Chiral 3-state clock chain, with J₁, J₂, J₃, D₂ and D₃

An infinite chain has angles φ that are multiples of 120°. The energy is the sum over i of w = J₁·2cos(φᵢ − φᵢ₋₁) + J₂·2cos(φᵢ − φᵢ₋₂) + J₃·2cos(φᵢ − φᵢ₋₃) + D₂·2cos(φᵢ − φᵢ₋₂ − 120°) + D₃·2cos(φᵢ − φᵢ₋₃ − 120°). Bound the least energy per site, E₀, over all sequences, for (J₁, J₂, J₃, D₂, D₃) = (1, −2, 2, 1, −2), (1, 2, 2, 1, −2) and (−1, −2, 1, −5, 2).

Only the turns φᵢ − φᵢ₋₁ matter. Write each as a digit, in units of 120°. A sequence is a walk v → v′ on 9 states, the last two symbols, and w(x) is the cost of appending x. For any function u, u(v′) − u(v) telescopes, so E₀ ≥ min [w + u(v′) − u(v)] over all steps. Any cycle's mean cost is an upper bound, and the best u reaches the minimum mean cycle.

For (1, −2, 2, 1, −2), no step is cheaper than appending 2 to 11, so E₀ ≥ −1 − 4 − 2 − 1 − 4 = −12. Let fₖ(v) = min [w + fₖ₋₁(v′)], with f₀ = 0, be the least cost of k steps from v.

v | w(0) | w(1) | w(2) | f₁ | f₂ | f₃ | f₄
00 | 3 | −3 | 0 | −3 | −3 | −15 | −27
01 | 0 | 0 | 0 | 0 | −12 | −24 | −30
02 | 3 | 0 | −3 | −3 | −9 | −18 | −30
10 | −9 | 3 | 6 | −9 | −12 | −12 | −24
11 | 6 | 6 | −12 | −12 | −24 | −30 | −42
12 | 9 | −12 | 3 | −12 | −18 | −30 | −42
20 | −3 | 9 | −6 | −6 | −9 | −15 | −24
21 | 12 | −6 | −6 | −6 | −18 | −30 | −36
22 | −3 | −6 | 9 | −6 | −12 | −24 | −36

Cutting the walk into free pieces of k steps gives E₀ ≥ min fₖ/k = −12, −12, −10, −21/2. Karp's algorithm finds the cycle (112), which gives E₀ ≤ −10, leaving gaps of 11%, 11%, 0, 2.6%. Gaps are relative to the full range of the energy per site, from the minimum to the maximum mean cycle, 19. Take u = min [fₖ + 10k] over k = 0 to 4. Then no excess Δ = w + u(v′) − u(v) + 10 is negative:

v | u | Δ(0) | Δ(1) | Δ(2)
00 | 0 | 13 | 7 | 10
01 | 0 | 10 | 6 | 8
02 | 0 | 13 | 10 | 7
10 | 0 | 1 | 13 | 16
11 | −4 | 20 | 16 | 0
12 | −2 | 21 | 0 | 15
20 | 0 | 7 | 19 | 4
21 | 0 | 22 | 0 | 2
22 | 0 | 7 | 4 | 19

Δ vanishes along 12 → 21 → 11 → 12, which repeats (112), so E₀ = J₂ + 2D₃ − J₁ − J₃ − D₂ = −10. No other cycle ties. A cheapest fault, …(112) 12 (112)…, pays 2 on 21 → 12. Now vary D₂ alone. As E₀ is concave, certificates at the crossings and limits (not shown) prove the whole table.

a ground state | E₀ | range
(01) | (4D₂ − 1)/2 | D₂ ≤ −9/2
(001) | D₂ − 5 | −9/2 ≤ D₂ ≤ −2
(112) | −9 − D₂ | D₂ ≥ −2

For (1, 2, 2, 1, −2), no step is cheaper than appending 2 to 20, so E₀ ≥ −1 − 2 − 2 − 1 − 4 = −10.

v | w(0) | w(1) | w(2) | f₁ | f₂ | f₃ | f₄
00 | 11 | −7 | −4 | −7 | −11 | −18 | −28
01 | −4 | −4 | 8 | −4 | −8 | −12 | −22
02 | −1 | 8 | −7 | −7 | −14 | −24 | −31
10 | −1 | −1 | 2 | −1 | −8 | −12 | −22
11 | 2 | 2 | −4 | −4 | −8 | −18 | −22
12 | 5 | −4 | −1 | −4 | −14 | −18 | −25
20 | 5 | 5 | −10 | −10 | −17 | −24 | −34
21 | 8 | −10 | 2 | −10 | −14 | −18 | −28
22 | −7 | 2 | 5 | −7 | −17 | −24 | −31

So E₀ ≥ min fₖ/k = −10, −17/2, −8, −17/2. Karp's algorithm finds the cycle (022), which gives E₀ ≤ −8, leaving gaps of 11%, 2.6%, 0, 2.6%. Gaps are relative to the full range, 19. Take u = min [fₖ + 8k] over k = 0 to 4. Then no excess Δ = w + u(v′) − u(v) + 8 is negative:

v | u | Δ(0) | Δ(1) | Δ(2)
00 | 0 | 19 | 1 | 4
01 | 0 | 4 | 4 | 16
02 | 0 | 5 | 14 | 0
10 | 0 | 7 | 7 | 10
11 | 0 | 10 | 10 | 4
12 | 0 | 11 | 2 | 6
20 | −2 | 15 | 15 | 0
21 | −2 | 18 | 0 | 12
22 | −1 | 0 | 9 | 13

Δ vanishes along 22 → 20 → 02 → 22, which repeats (022), so E₀ = 2D₃ − J₂ − J₃ = −8. No other cycle ties. A cheapest fault, …(022) 02022 (022)…, pays 5 on 02 → 20. Now vary D₃ alone.

a ground state | E₀ | range
(022) | 2D₃ − 4 | D₃ ≤ −1/3
(02) | (D₃ − 9)/2 | −1/3 ≤ D₃ ≤ 1
(011) | −3 − D₃ | D₃ ≥ 1

For (−1, −2, 1, −5, 2), no step is cheaper than appending 0 to 11, so E₀ ≥ −2 + 2 − 1 − 10 − 2 = −13.

v | w(0) | w(1) | w(2) | f₁ | f₂ | f₃ | f₄
00 | −1 | −4 | 5 | −4 | −11 | −21 | −28
01 | −7 | 5 | 2 | −7 | −17 | −24 | −34
02 | 2 | 2 | −4 | −4 | −11 | −18 | −25
10 | 2 | −10 | 8 | −10 | −17 | −27 | −34
11 | −13 | 8 | 5 | −13 | −23 | −30 | −40
12 | 5 | 5 | −10 | −10 | −17 | −24 | −31
20 | −4 | −7 | 11 | −7 | −14 | −24 | −31
21 | −10 | 11 | −1 | −10 | −20 | −27 | −37
22 | 8 | −1 | −7 | −7 | −14 | −21 | −28

So E₀ ≥ min fₖ/k = −13, −23/2, −10, −10. Karp's algorithm finds the cycle (01), which gives E₀ ≤ −17/2, leaving gaps of 27%, 18%, 9.1%, 9.1%. Gaps are relative to the full range, 33/2. Take u = min [fₖ + (17/2)k] over k = 0 to 4. Then no excess Δ = w + u(v′) − u(v) + 17/2 is negative:

v | u | Δ(0) | Δ(1) | Δ(2)
00 | 0 | 15/2 | 9/2 | 27/2
01 | 0 | 0 | 15/2 | 9
02 | 0 | 21/2 | 15/2 | 9/2
10 | −3/2 | 12 | 0 | 18
11 | −6 | 0 | 33/2 | 18
12 | −3/2 | 15 | 12 | 0
20 | 0 | 9/2 | 3/2 | 39/2
21 | −3 | 0 | 33/2 | 9
22 | 0 | 33/2 | 9/2 | 3/2

Δ vanishes along 01 → 10 → 01, which repeats (01), so E₀ = (J₁ − 2J₂ − 2J₃ + 4D₂ + D₃)/2 = −17/2. No other cycle ties. A cheapest fault, …(01) 101 (01)…, pays 15/2 on 01 → 11. Now vary D₂ alone.

a ground state | E₀ | range
(01) | (3 + 4D₂)/2 | D₂ ≤ −11/4
(122) | −4 | −11/4 ≤ D₂ ≤ −2
(0) | −6 − D₂ | D₂ ≥ −2